Relaxation rate of a birth–death process with inflow

A count n = 0, 1, 2, … rises by one at rate b(n) = 2 (inflow) and falls by one at rate d(n) = 0.1n(n + 5) (recombination with an excess partner). Bound the generator's gap Δ, with no cut-off on n.

Bounds are rounded outwards (lower ones down, upper ones up), and the constant B in Hardy's inequality is rounded up. Percentages come from the printed bounds.

For any observable f, the differences f(n+1) − f(n) decay under a tridiagonal matrix whose row n is −d(n), a(n) = b(n) + d(n+1), −b(n+1). Constants drop out, so its lowest level is Δ. A positive trial vector with successive ratios v(n) gives Chen's Barta-type bound Δ ≥ inf κ(n), κ = a(n) − d(n)/v(n−1) − b(n+1)v(n).
With v = 1, κ = 0.2n + 0.6, and runs 0.6, 0.8, 1, 1.2, 1.4, 1.6, …. Its least value is at n = 0, so Δ ≥ 3/5.

From π(n+1)/π(n) = b(n)/d(n+1), the equilibrium π runs 0.061, 0.202, 0.289, 0.241, 0.134, 0.053, 0.016, 0.0039, …, with median 2. Hardy's inequality gives Δ ≥ 1/(4B), where B is the largest product of a tail's probability and the resistance Σ1/(πb) between it and the median. From the unrounded π, the largest on each side are 0.263 × 2.47 for n ≤ 1 and 0.208 × 3.81 for n ≥ 4. So Δ ≥ 1/(4 × 0.793) ≥ 0.315.

To force κ ≥ x, take p(n) = b(n+1)v(n) from the pivots p(n) = a(n) − x − b(n)d(n)/p(n−1):
n | b | d | a | p at x = 1.01, rounded down | at 1.02, up
0 | 2 | 0 | 2.6 | 1.59 | 1.58
1 | 2 | 0.6 | 3.4 | 1.635 | 1.621
2 | 2 | 1.4 | 4.4 | 1.677 | 1.653
3 | 2 | 2.4 | 5.6 | 1.727 | 1.677
4 | 2 | 3.6 | 7 | 1.82 | 1.687
5 | 2 | 5 | 8.6 | 2.095 | 1.653
6 | 2 | 6.6 | 10.4 | – | 1.395
7 | 2 | 8.4 | 12.4 | – | −0.663
As p(5) ≥ b(6), continue with v = 1. Then κ(6 + j) − 1.01 ≥ 0.2j + 0.79 ≥ 0, so Δ ≥ 1.01. The pivot −0.663 shows that a finite block has a level at or below 1.02, so Δ ≤ 1.02.

The same two tests, with x optimized:
pivots kept | tail v | Δ ≥ | Δ ≤ | width over the best upper bound | seconds
2 | 1 | 0.751 | 1.84 | 107% | 0.02
3 | 1 | 0.872 | 1.44 | 56% | 0.02
5 | 1 | 0.996 | 1.092 | 9.4% | 0.02
6 | 1 | 1.0125 | 1.042 | 2.9% | 0.01
8 | 1 | 1.01796 | 1.0193 | 0.13% | 0.01
9 | 1 | 1.01812 | 1.01833 | 0.021% | 0.01
11 | 1 | 1.01815 | 1.01816 | <0.001% | 0.01

So 1.01815 ≤ Δ ≤ 1.01816, a width of under 0.001% of the upper bound. Hardy reaches 31% of that bound, and v = 1 reaches 59%. The test function n has ⟨b⟩/Var n ≈ 2.00/1.90, about 1.03 times that bound (uncertified).